Checking a proposed bound for a compass model in a field on a triangle

Each site has a spin ½ with Pauli matrices X, Y, Z, and a string is a product of these. A bound on the lowest eigenvalue E₀ is claimed by adding the numbered lines. Is the proof sound, and is the claim true?
  (a) H = −X₁X₂ − Y₁Y₃ − Z₂Z₃ − Z₁ − Z₂ − Z₃
    (1) −Z₁ − X₁X₂ − Z₂Z₃ − Y₁Y₃ ≥ −2, as these anticommute
    (2) −Z₂ ≥ −1
    (3) −Z₃ ≥ −1
    Claim: E₀ ≥ −4
  (b) H = −3Y₁Y₂ − 3X₁X₃ − 3Z₂Z₃ − 2X₁ − 2X₂ − 2X₃
    (1) −2X₁ ≥ −2
    (2) −2X₂ ≥ −2
    (3) −3Y₁Y₂ − 3X₁X₃ − 3Z₂Z₃ ≥ −3√3, as these anticommute
    (4) −2X₃ ≥ −2
    Claim: E₀ ≥ −6 − 3√3
  (c) H = −Y₁Y₂ − X₁X₃ − Z₂Z₃ − X₁ − X₂ − X₃ − Z₁ − Z₂ − Z₃
    (1) −X₁ − Z₁ ≥ −√2, as these anticommute
    (2) −X₂ − Z₂ ≥ −√2, as these anticommute
    (3) −Y₁Y₂ − X₁X₃ − Z₂Z₃ ≥ −√3, as these anticommute
    (4) −X₃ − Z₃ ≥ −√2, as these anticommute
    Claim: E₀ ≥ −3√2 − √3
  (d) H = −2X₁X₂ − 2Z₁Z₃ − 2Y₂Y₃ − X₁ − X₂ − X₃ − 2Z₁ − 2Z₂ − 2Z₃
    (1) −2Z₁ ≥ −2
    (2) −X₂ − 2Z₂ ≥ −√5, as these anticommute
    (3) −2X₁X₂ − 2Z₁Z₃ − 2Y₂Y₃ ≥ −2√3, as these anticommute
    (4) −X₃ − 2Z₃ ≥ −√5, as these anticommute
    Claim: E₀ ≥ −2 − 2√3 − 2√5

Proved bounds are rounded outwards (lower ones down, upper ones up). Percentages come from the rounded numbers as printed.

(a) Line by line:
(1) Z₁ and Z₂Z₃ commute, and leave the cross term 2(−Z₁)(−Z₂Z₃) = 2Z₁Z₂Z₃. The square is 4 + 2Z₁Z₂Z₃, so the minimum is −√6, not −2.
(2) (−Z₂)² = 1, so the minimum is −1.
(3) (−Z₃)² = 1, so the minimum is −1.
The left sides add up to H. With line (1) corrected, the argument proves only E₀ ≥ −√6 − 1 − 1 = −2 − √6 ≥ −4.4495, against the claimed −4.

For an upper bound, take the state (unnormalized, with Z = 1 on ↑):
  6|↑↑↑⟩ − |↓↑↓⟩ + |↓↓↑⟩ on sites 1, 2 and 3, with ⟨Z₁⟩ = ⟨Z₂Z₃⟩ = 17/19, ⟨Z₂⟩ = ⟨Z₃⟩ = 18/19, ⟨X₁X₂⟩ = ⟨Y₁Y₃⟩ = 6/19
This gives ⟨H⟩ = −6/19 − 6/19 − 17/19 − 17/19 − 18/19 − 18/19 = −82/19 ≤ −4.3157. That is below the claimed bound, so the claim is false.

Hence −4.4495 ≤ E₀ ≤ −4.3157, a gap of 3.1% of the trial energy's depth below the spectrum's mean (at 0). Numerically (uncertified) E₀ ≈ −4.3166, so the lower bound has over 99% of the slack.

(b) Line by line:
(1) (−2X₁)² = 4, so the minimum is −2.
(2) (−2X₂)² = 4, so the minimum is −2.
(3) (−3Y₁Y₂ − 3X₁X₃ − 3Z₂Z₃)² = 27, so the minimum is −3√3.
(4) (−2X₃)² = 4, so the minimum is −2.
The left sides add up to H. So the proof is sound, and E₀ ≥ −6 − 3√3 ≥ −11.1962.

For an upper bound, take the state:
  5|↑↑↑⟩ + 3|↑↑↓⟩ + 5|↑↓↑⟩ + 7|↑↓↓⟩ + 7|↓↑↑⟩ + 5|↓↑↓⟩ + 3|↓↓↑⟩ + 5|↓↓↓⟩ on sites 1, 2 and 3, with ⟨X₁⟩ = ⟨X₃⟩ = 25/27, ⟨X₂⟩ = ⟨X₁X₃⟩ = 23/27, ⟨Y₁Y₂⟩ = ⟨Z₂Z₃⟩ = 10/27
This gives ⟨H⟩ = −3·(10/27) − 3·(23/27) − 3·(10/27) − 2·(25/27) − 2·(23/27) − 2·(25/27) = −275/27 ≤ −10.1851.

Hence −11.1962 ≤ E₀ ≤ −10.1851, a gap of 9.9% of the trial energy's depth below the spectrum's mean (at 0). Numerically E₀ ≈ −10.1854, so the lower bound has over 99% of the slack.

(c) Line by line:
(1) (−X₁ − Z₁)² = 2, so the minimum is −√2.
(2) (−X₂ − Z₂)² = 2, so the minimum is −√2.
(3) (−Y₁Y₂ − X₁X₃ − Z₂Z₃)² = 3, so the minimum is −√3.
(4) (−X₃ − Z₃)² = 2, so the minimum is −√2.
The left sides add up to H. So the proof is sound, and E₀ ≥ −3√2 − √3 ≥ −5.9747.

For an upper bound, take the state:
  7|↑↑↑⟩ + 3|↑↑↓⟩ + 2|↑↓↑⟩ + |↑↓↓⟩ + 4|↓↑↑⟩ + 2|↓↑↓⟩ on sites 1, 2 and 3, with ⟨X₁⟩ = 68/83, ⟨Z₁⟩ = 43/83, ⟨X₂⟩ = 34/83, ⟨Z₂⟩ = 73/83, ⟨X₃⟩ = 62/83, ⟨Z₃⟩ = 55/83, ⟨X₁X₃⟩ = 52/83, ⟨Y₁Y₂⟩ = 20/83, ⟨Z₂Z₃⟩ = 49/83
This gives ⟨H⟩ = −20/83 − 52/83 − 49/83 − 68/83 − 34/83 − 62/83 − 43/83 − 73/83 − 55/83 = −456/83 ≤ −5.4939.

Hence −5.9747 ≤ E₀ ≤ −5.4939, a gap of 8.8% of the trial energy's depth below the spectrum's mean (at 0). Numerically E₀ ≈ −5.5299, so the lower bound has 93% of the slack.

(d) Line by line:
(1) (−2Z₁)² = 4, so the minimum is −2.
(2) (−X₂ − 2Z₂)² = 5, so the minimum is −√5.
(3) (−2X₁X₂ − 2Z₁Z₃ − 2Y₂Y₃)² = 12, so the minimum is −2√3.
(4) (−X₃ − 2Z₃)² = 5, so the minimum is −√5.
The left sides add up to H − (−X₁), not to H. With the missing term bounded by its size, the argument proves only E₀ ≥ −2 − √5 − 2√3 − √5 − 1 = −3 − 2√3 − 2√5 ≥ −10.9363, against the claimed −2 − 2√3 − 2√5 ≈ −9.9362.

For an upper bound, take the state:
  6|↑↑↑⟩ + |↑↑↓⟩ + 2|↑↓↑⟩ − |↑↓↓⟩ + |↓↑↑⟩ + |↓↓↑⟩ on sites 1, 2 and 3, with ⟨X₁⟩ = ⟨X₁X₂⟩ = ⟨Y₂Y₃⟩ = 4/11, ⟨Z₁⟩ = ⟨Z₃⟩ = 10/11, ⟨X₂⟩ = 6/11, ⟨Z₂⟩ = 8/11, ⟨X₃⟩ = 2/11, ⟨Z₁Z₃⟩ = 9/11
This gives ⟨H⟩ = −2·(4/11) − 2·(9/11) − 2·(4/11) − 4/11 − 6/11 − 2/11 − 2·(10/11) − 2·(8/11) − 2·(10/11) = −102/11 ≤ −9.2727. That does not contradict the claim.

On any set of mutually anticommuting strings P, Σ⟨P⟩² ≤ 1, because the operator Σ⟨P⟩P has the mean Σ⟨P⟩² and squares to that same number. These inequalities can be added with weights. The weighted sets
  3 × {X₁, Z₁}
  1 × {X₁X₂, Z₁}
  4 × {X₁X₂, Z₁Z₃, Y₂Y₃}
  1 × {X₁X₂, Y₂Y₃, Z₂}
  3 × {Y₂Y₃, X₂, Z₂}
  4 × {Y₂Y₃, X₃, Z₃}
add up to 6⟨X₁X₂⟩² + 4⟨Z₁Z₃⟩² + 12⟨Y₂Y₃⟩² + 3⟨X₁⟩² + 3⟨X₂⟩² + 4⟨X₃⟩² + 4⟨Z₁⟩² + 4⟨Z₂⟩² + 4⟨Z₃⟩² ≤ 16. By Cauchy–Schwarz, with each squared coupling divided by its coefficient in that sum,
  ⟨H⟩² ≤ 16·(4/6 + 4/4 + 4/12 + 1/3 + 1/3 + 1/4 + 4/4 + 4/4 + 4/4) = 284/3,
so E₀ ≥ −9.7297. The claim is true, though its proof was not sound.

Hence −9.7297 ≤ E₀ ≤ −9.2727, a gap of 4.9% of the trial energy's depth below the spectrum's mean (at 0). Numerically E₀ ≈ −9.3452, so the lower bound has 84% of the slack.